The first gap of a non-separable two-dimensional optical lattice, without searching the zone

An atom in the infinite continuum has H = −(∂x² + 1.5∂y²) + V, of period 2π in each coordinate, with

V = −1.5 C₁ − 1.5 C₂ − 0.1 C₃ − 0.4 C₄
C₁ = cos x
C₂ = cos y
C₃ = cos 2x
C₄ = cos x cos y

All quantities are dimensionless, and Eₙ(k) is the nth Bloch level. Bound Δ = min E₂(k) − max E₁(k).

Bounds are rounded outwards (lower ones down, upper ones up). Percentages and bounds on Δ come from the printed numbers.

First compare with separable potentials. For factors in [−1, 1], a product falls short of 1 by at most the sum of their shortfalls, and is at most the mean of their squares. Both bounds are exact at the origin:

−1 + cos x + cos y ≤ C₄ ≤ 1/2 + (1/4) cos 2x + (1/4) cos 2y
V ≥ V₋ = −0.2 − 1.5 cos x − 0.2 cos 2x − 1.5 cos y − 0.1 cos 2y
V ≤ V₊ = 0.4 − 1.9 cos x − 0.1 cos 2x − 1.9 cos y

Their bands are sums of one-dimensional bands, whose edges are periodic or antiperiodic levels. Leaving out the constants:

axis | V₋: band 1 starts above | V₋: band 2 starts above | V₊: band 1 ends below
x | −0.766 | 0.694 | −1.022
y | −0.587 | 0.917 | −0.796

So E₁ ≤ 0.4 − 1.022 − 0.796 = −1.418 and, exciting along x, E₂ ≥ −0.2 + 0.694 − 0.587 = −0.093. That proves Δ ≥ 1.325.

Next put walls at x, y = ±π. Every Bloch state is allowed by free (Neumann) walls, and every state within hard (Dirichlet) walls obeys any Bloch condition. So at all k, E₂ is at least the second free level N₂, and E₁ at most the first hard level D₁. The box's states separate by parity. Term by term, V ≥ v = −(1.5×1 + 1.5×1 + 0.1×1 + 0.4×1) = −3.5.

The factor cosⁿ(x/2) vanishes on the walls, and has ⟨−∂x²⟩ = n²/(8n − 4) and ⟨cos hx⟩ = n!²/[(n − h)!(n + h)!]. The product with n = 3 and 2 has kinetic energy 9/20 + 1/2, and ⟨C₁⟩ = 3/4, ⟨C₂⟩ = 2/3, ⟨C₃⟩ = 3/10 and ⟨C₄⟩ = 1/2. So D₁ ≤ −1.405.

N₂ is the least of the second all-even free level and the other parities' lowest ones.

In large bases of sines and cosines, Ritz's method and a Schur complement, with V ≥ −3.5 on the omitted functions, give:

walls | first function | its energy | lowest level | second level
free | 1 | 0 | [−1.488, −1.487] | [1.019, 1.020]
free | sin(y/2) | 1.125 | [0.191, 0.192] | –
free | sin(x/2) | 1 | [0.07989, 0.07990] | –
free | sin(x/2) sin(y/2) | 2.025 | [1.550, 1.551] | –
hard | cos(x/2) cos(y/2) | −0.975 | [−1.44879, −1.44878] | –

So N₂ ≥ 0.07989, from the sin(x/2) level, D₁ ≤ −1.44878, and Δ ≥ 1.52867. Conversely, E₂ ≤ 0.07990 at k = (1/2, 0) and E₁ ≥ −1.44879 at (1/2, 1/2), so Δ ≤ 1.52869. Reflected in the walls, a box's states are Bloch states, and here the walls lose nothing within the precision. Smaller bases, with at least one function for each level, fall short of that upper bound on Δ as follows.

kinetic energy up to | free functions | N₂ ≥ | D₁ ≤ | Δ ≥ | relative shortfall | time
1 | 5 | −2.39 | −0.97 | −1.42 | 193% | 8 ms
2.5 | 10 | −1.02 | −0.97 | −0.05 | 103% | 16 ms
5 | 17 | 0.02 | −1.40 | 1.42 | 7.1% | 8 ms
10 | 33 | 0.0793 | −1.4479 | 1.5272 | 0.097% | 10 ms
20 | 60 | 0.07988 | −1.44878 | 1.52866 | 0.0020% | 9 ms

Moving one pair of walls to 0 and 2π gives N₂ ≥ −1.481 and D₁ ≤ 0.125 for x; N₂ ≥ −1.456 and D₁ ≤ 0.204 for y. Each of these fails to separate the bands.